A correlation in the Ising ferromagnet on the triangle-centred kagome lattice

The infinite triangle-centred kagome lattice has sites A to E in each cell (x,y). The bonds are A–B, A–C(−1,0), A–E(0,−1), B–C, B–C(−1,0), B–D, B–E, B–E(0,−1), C–D, C–E, C–E(1,−1), D–E and their translates, where a bare letter means cell 0. Each site has a spin + or −, and δᵢⱼ is 1 for equal spins and 0 otherwise. The Boltzmann weight has a factor (5/3)^δᵢⱼ for each bond. Up to a shift of the energy's zero, that is H = −ΣJσᵢσⱼ with βJ = 0.255. Bound ⟨δᵢⱼ⟩ on sites B and D, averaged over the lattice's symmetries, in any periodic Gibbs state.

Bounds are rounded outwards (lower ones down, upper ones up), and the gaps between them come from the printed numbers.

Averaging over lattice symmetries and reversing all spins keeps a state Gibbs. In a Gibbs state any finite set of free sites has Boltzmann probabilities given its boundary (the Dobrushin–Lanford–Ruelle equations), but the boundary's distribution is unknown. So any quantity's average lies between its least and greatest conditional mean, and terms that average to zero by symmetry may be added to it first. The tables give these conditional means, with one boundary state for each distinct row of means, and in each ⟨X⟩ is the wanted average.

Let site 0 = A be free, with the boundary 1 = B, 2 = C(−1,0), 3 = E(0,−1). Take X = (δ₀₁ + δ₀₂ + δ₀₃)/3.
boundary | odds +:− | X
+++ | 125:27 | 125/152
++− | 5:3 | 13/24
X is least at ++−, so ⟨X⟩ ≥ 13/24. X is greatest at +++, so ⟨X⟩ ≤ 125/152.

Let sites 0 = A and 1 = B be free, with the boundary 2 = C(−1,0), 3 = E(0,−1), 4 = C, 5 = D, 6 = E. Take X = δ₀₁, Y = (δ₀₂ + δ₀₃)/2, V = (δ₀₄ + δ₀₆)/2 and W = (δ₂₅ + δ₃₅)/2. By symmetry ⟨X⟩ = ⟨Y⟩ and ⟨V⟩ = ⟨W⟩.
boundary | odds ++:+−:−+:−− | X | Y | V | W | X − (1/9)(X − Y) + (1/10)(V − W) | X + (10/9)(X − Y) + (1/15)(V − W)
+++++ | 78125:3645:16875:2187 | 0.7965 | 0.8110 | 0.8110 | 1 | 0.779 | 0.768
++++− | 3125:405:675:243 | 421/556 | 0.794 | 1/2 | 1 | 0.711 | 0.683
+++−+ | 3125:405:675:243 | 421/556 | 1765/2224 | 1765/2224 | 0 | 0.841 | 5135/6672
+++−− | 125:45:27:27 | 19/28 | 85/112 | 1/2 | 0 | 0.738 | 0.623
++−+− | 125:45:27:27 | 19/28 | 85/112 | 27/112 | 1 | 0.612 | 0.539
++−−− | 125:125:27:75 | 25/44 | 125/176 | 51/176 | 0 | 0.613 | 0.430
+−+++ | 625:81:375:135 | 5/8 | 1/2 | 353/608 | 1/2 | 0.619 | 0.769
+−++− | 25:9:15:15 | 5/8 | 1/2 | 1/2 | 1/2 | 11/18 | 0.764
+−+−+ | 25:9:15:15 | 5/8 | 1/2 | 17/32 | 1/2 | 0.614 | 0.766
X − (1/9)(X − Y) + (1/10)(V − W) is least at +−++−, so ⟨X⟩ ≥ 11/18. X + (10/9)(X − Y) + (1/15)(V − W) is greatest at +++−+, so ⟨X⟩ ≤ 5135/6672.

Let sites 0 = C(−1,0), 1 = A and 2 = B be free, with the boundary 3 = B(−1,0), 4 = D(−1,0), 5 = E(−1,0), 6 = E(0,−1), 7 = C, 8 = D, 9 = E. Take X = (δ₀₁ + δ₁₂)/2, Y = δ₁₆ and V = (δ₃₄ + δ₇₈)/2. By symmetry ⟨X⟩ = ⟨Y⟩ and ⟨Y⟩ = ⟨V⟩.
boundary | X | Y | V | X + (1/7)(X − Y) | X + (10/7)(X − Y) + (1/17)(Y − V)
+++++++ | 0.7852 | 0.7958 | 1 | 0.784 | 0.758
++++++− | 0.7577 | 0.7733 | 1 | 0.755 | 0.722
+++++−+ | 0.75771 | 0.77330 | 1/2 | 0.755 | 0.752
+++++−− | 0.7047 | 0.7299 | 1/2 | 0.701 | 0.682
++++−−+ | 0.705 | 0.730 | 1 | 0.701 | 0.653
++++−−− | 0.6345 | 0.6725 | 1 | 0.6291 | 0.561
+++−+++ | 1525/2494 | 4875/9976 | 1 | 6275/9976 | 0.757
+++−++− | 44/71 | 315/568 | 1 | 0.62902 | 0.687
+++−+−+ | 44/71 | 315/568 | 1/2 | 0.62902 | 0.716
+++−+−− | 489/778 | 5/8 | 1/2 | 0.62904 | 0.641
+++−−−+ | 489/778 | 5/8 | 1 | 0.62904 | 0.612
++−+++− | 0.7322 | 0.7440 | 1 | 0.731 | 0.700
++−++−+ | 0.7322 | 0.7440 | 1/2 | 0.731 | 0.730
++−++−− | 157/229 | 0.6905 | 1/2 | 0.685 | 0.690
++−+−−+ | 157/229 | 0.691 | 1 | 0.685 | 0.660
++−−++− | 17/26 | 5/8 | 1 | 0.658 | 0.673
++−−+−+ | 17/26 | 5/8 | 1/2 | 0.658 | 0.702
+−+++−+ | 0.7322 | 0.7440 | 0 | 0.731 | 0.7591
+−+++−− | 157/229 | 0.691 | 0 | 0.685 | 0.719
+−+−+−+ | 17/26 | 5/8 | 0 | 0.658 | 0.732
X + (1/7)(X − Y) is least at +++−+++, so ⟨X⟩ ≥ 6275/9976. X + (10/7)(X − Y) + (1/17)(Y − V) is greatest at +−+++−+, so ⟨X⟩ ≤ 0.7591.

Using every such identity gives a linear program for the boundary states' probabilities. Each row below adds one set of free sites, which replaces any that it contains. Gaps are relative to |⟨δᵢⱼ⟩ − 1/2|, the distance from random states, which is 0.195 at the Monte Carlo estimate ⟨δᵢⱼ⟩ ≈ 0.695.
region added | unknowns | ⟨δᵢⱼ⟩ ≥ | ⟨δᵢⱼ⟩ ≤ | gap | time
each single site | 16 | 0.611 | 0.768 | 81% | <0.01 s
A, B | 10 | 0.611 | 0.768 | 81% | <0.01 s
C(−1,0), B | 82 | 0.649 | 0.746 | 50% | 0.01 s
A, B, D | 77 | 0.649 | 0.746 | 50% | 0.01 s
C(−1,0), A, B | 41 | 0.649 | 0.746 | 50% | 0.01 s
C(−1,0), D(−1,0), A, B | 32 | 0.653 | 0.746 | 48% | 0.01 s
A, B, C, D, A(1,0) | 10 | 0.653 | 0.746 | 48% | <0.01 s
A, B, C, D, E, A(0,1) | 36 | 0.662 | 0.746 | 43% | 0.02 s
A, B, C, D, E, A(1,0), A(0,1) | 10 | 0.662 | 0.746 | 43% | 0.01 s
A, B, C, D, E, A(1,0), A(0,1), B(0,1) | 128 | 0.675 | 0.724 | 25% | 0.5 s

In row 9, the range is [0.660, 0.757] from one region and its own symmetries alone, the same with identities between single sites and [0.662, 0.746] with those between pairs. With the weight (5/3)^(δᵢⱼ) changed to w^(δᵢⱼ), row 9 gives [0.553, 0.557] at w = 6/5, [0.588, 0.605] at w = 4/3, [0.749, 0.931] at w = 5/2 and [0.791, 0.985] at w = 4.